Four estimates tested against bounds for two electrons on a graph of eight sites and 14 bonds

The bonds ⟨ij⟩ are 1–2, 2–3, 2–4, 2–5, 2–6, 3–4, 3–6, 3–7, 4–5, 4–7, 5–6, 5–7, 6–7, 7–8. An up and a down electron hop with amplitude −t, and have energy U on the same site and V on bonded sites. On which side of the lowest eigenvalue E₀ do the usual estimates from three moments of a state φ fall?
  (a) t = 3 on 1–2, 7–8 and 2 elsewhere; U = 6; V = 1; φ is built from a configuration of lowest energy
  (b) t = 2; U = 12; V = 1; φ is built from a configuration of lowest energy

Bounds are rounded outwards (lower ones down, upper ones up), while estimates and Ritz values are rounded to the nearest. Percentages come from the rounded numbers as printed.

(a) Let ψ depend on the particles' sites, in the order named. No off-diagonal element is positive, so by Perron–Frobenius some ground state is nonnegative and has every symmetry. Up to the site permutations (3 4 5 6), (3 5) and (1 8)(2 7), and exchanging the electrons, the amplitudes (with their weights) are ψ₁ on [1,1] (2), ψ₂ on [1,2] (4), ψ₃ on [1,3] (16), ψ₄ on [1,7] (4), ψ₅ on [1,8] (2), ψ₆ on [2,2] (2), ψ₇ on [2,3] (16), ψ₈ on [2,7] (2), ψ₉ on [3,3] (4), ψ₁₀ on [3,4] (8), ψ₁₁ on [3,5] (4). The weight w counts the configurations that share an amplitude. H is symmetric for the squared norm Σ wψ², and ⟨H⟩ = Σ wψ(Hψ)/Σ wψ². On the amplitudes, H acts as
  (Hψ)₁ = 6ψ₁ − 6ψ₂
  (Hψ)₂ = −3ψ₁ + ψ₂ − 8ψ₃ − 3ψ₆
  (Hψ)₃ = −2ψ₂ − 4ψ₃ − 2ψ₄ − 3ψ₇
  (Hψ)₄ = −8ψ₃ − 3ψ₅ − 3ψ₈
  (Hψ)₅ = −6ψ₄
  (Hψ)₆ = −6ψ₂ + 6ψ₆ − 16ψ₇
  (Hψ)₇ = −3ψ₃ − 2ψ₆ − 3ψ₇ − 2ψ₈ − 2ψ₉ − 4ψ₁₀ − 2ψ₁₁
  (Hψ)₈ = −6ψ₄ − 16ψ₇
  (Hψ)₉ = −8ψ₇ + 6ψ₉ − 8ψ₁₀
  (Hψ)₁₀ = −8ψ₇ − 4ψ₉ + ψ₁₀ − 4ψ₁₁
  (Hψ)₁₁ = −8ψ₇ − 8ψ₁₀

φ = (0, 0, 1, 0, 0, 0, 0, 0, 0, 0, 0) has Hφ = (0, −8, −4, −8, 0, 0, −3, 0, 0, 0, 0) and H²φ = (48, 24, 57, 32, 48, 96, 21, 96, 24, 24, 24). Its means of H, H² and H³ are −64/16, 912/16, −6448/16, so its energy is η = −4, with variance σ² = 41 and third central moment κ = 153. In the span of φ and Hφ, the Ritz values are η + y ± √(y² + σ²) with y = κ/(2σ²), here −175/82 ± √(23409/6724 + 41) ≈ −8.804, 4.535, and φ's squared overlap with the lower state is p = [1 + y/√(y² + σ²)]/2 ≈ 0.640.

For any positive ψ, the lowest level is a weighted average of the entry-by-entry ratios Hψ/ψ, as the overlap of ψ with that nonnegative ground state shows. So the least ratio is a lower bound (Barta), while ⟨H⟩ is an upper bound. ψ = (6, 19, 20, 24, 10, 42, 48, 59, 34, 43, 47) gives Hψ = (−78, −285, −310, −367, −144, −630, −740, −912, −524, −665, −728), with ratios of about −13, −15, −15.5, −15.29, −14.4, −15, −15.42, −15.46, −15.41, −15.47, −15.49. The least gives E₀ ≥ −31/2 = −15.5, and ⟨H⟩ = (−936 − 21660 − 99200 − 35232 − 2880 − 52920 − 568320 − 107616 − 71264 − 228760 − 136864)/(72 + 1444 + 6400 + 2304 + 200 + 3528 + 36864 + 6962 + 4624 + 14792 + 8836) ≤ −15.4098.

Hence −15.5 ≤ E₀ ≤ −15.4098, a gap of 0.59% of the trial energy's depth below the best unsymmetrized configuration (at 0). Numerically (uncertified) E₀ ≈ −15.4113, so the lower bound has 98% of the slack.

Set against that enclosure, the estimates from φ (with the Ritz values and p unrounded) are
  Weinstein, η − σ: −10.403, above E₀
  Temple, η − σ²/(β − η) with the upper Ritz value for β: −8.804, above E₀
  Davidson, which multiplies the lower Ritz value's gain on η by 2 − p: −10.533, above E₀
  connected moments, η − σ⁴/κ: −14.987, above E₀
Temple's formula has returned the lower Ritz value, an upper bound: it needs a β that is at most the second level. Weinstein's interval η ± σ always holds some level, but here not the lowest.

(b) Now
  (Hψ)₁ = 12ψ₁ − 4ψ₂
  (Hψ)₂ = −2ψ₁ + ψ₂ − 8ψ₃ − 2ψ₆
  (Hψ)₃ = −2ψ₂ − 4ψ₃ − 2ψ₄ − 2ψ₇
  (Hψ)₄ = −8ψ₃ − 2ψ₅ − 2ψ₈
  (Hψ)₅ = −4ψ₄
  (Hψ)₆ = −4ψ₂ + 12ψ₆ − 16ψ₇
  (Hψ)₇ = −2ψ₃ − 2ψ₆ − 3ψ₇ − 2ψ₈ − 2ψ₉ − 4ψ₁₀ − 2ψ₁₁
  (Hψ)₈ = −4ψ₄ − 16ψ₇
  (Hψ)₉ = −8ψ₇ + 12ψ₉ − 8ψ₁₀
  (Hψ)₁₀ = −8ψ₇ − 4ψ₉ + ψ₁₀ − 4ψ₁₁
  (Hψ)₁₁ = −8ψ₇ − 8ψ₁₀

φ = (0, 0, 1, 0, 0, 0, 0, 0, 0, 0, 0) has Hφ = (0, −8, −4, −8, 0, 0, −2, 0, 0, 0, 0) and H²φ = (32, 24, 52, 32, 32, 64, 14, 64, 16, 16, 16). Its means of H, H² and H³ are −64/16, 832/16, −5568/16, so η = −4, with σ² = 36 and κ = 148. The Ritz values are −35/18 ± √(1369/324 + 36) ≈ −8.287, 4.398, and p ≈ 0.662.

ψ = (2, 10, 12, 14, 4, 26, 39, 47, 23, 37, 42) gives Hψ = (−16, −142, −174, −198, −56, −352, −565, −680, −332, −535, −608), with ratios of about −8, −14.2, −14.5, −14.14, −14, −13.54, −14.49, −14.47, −14.43, −14.46, −14.48. The least gives E₀ ≥ −29/2 = −14.5, and ⟨H⟩ = (−64 − 5680 − 33408 − 11088 − 448 − 18304 − 352560 − 63920 − 30544 − 158360 − 102144)/(8 + 400 + 2304 + 784 + 32 + 1352 + 24336 + 4418 + 2116 + 10952 + 7056) ≤ −14.4447.

Hence −14.5 ≤ E₀ ≤ −14.4447, a gap of 0.38% of the trial energy's depth below the best unsymmetrized configuration (at 0). Numerically E₀ ≈ −14.4460, so the lower bound has 98% of the slack.

Set against that enclosure, the estimates from φ (with the Ritz values and p unrounded) are
  Weinstein: −10.000, above E₀
  Temple: −8.287, above E₀
  Davidson: −9.736, above E₀
  connected moments: −12.757, above E₀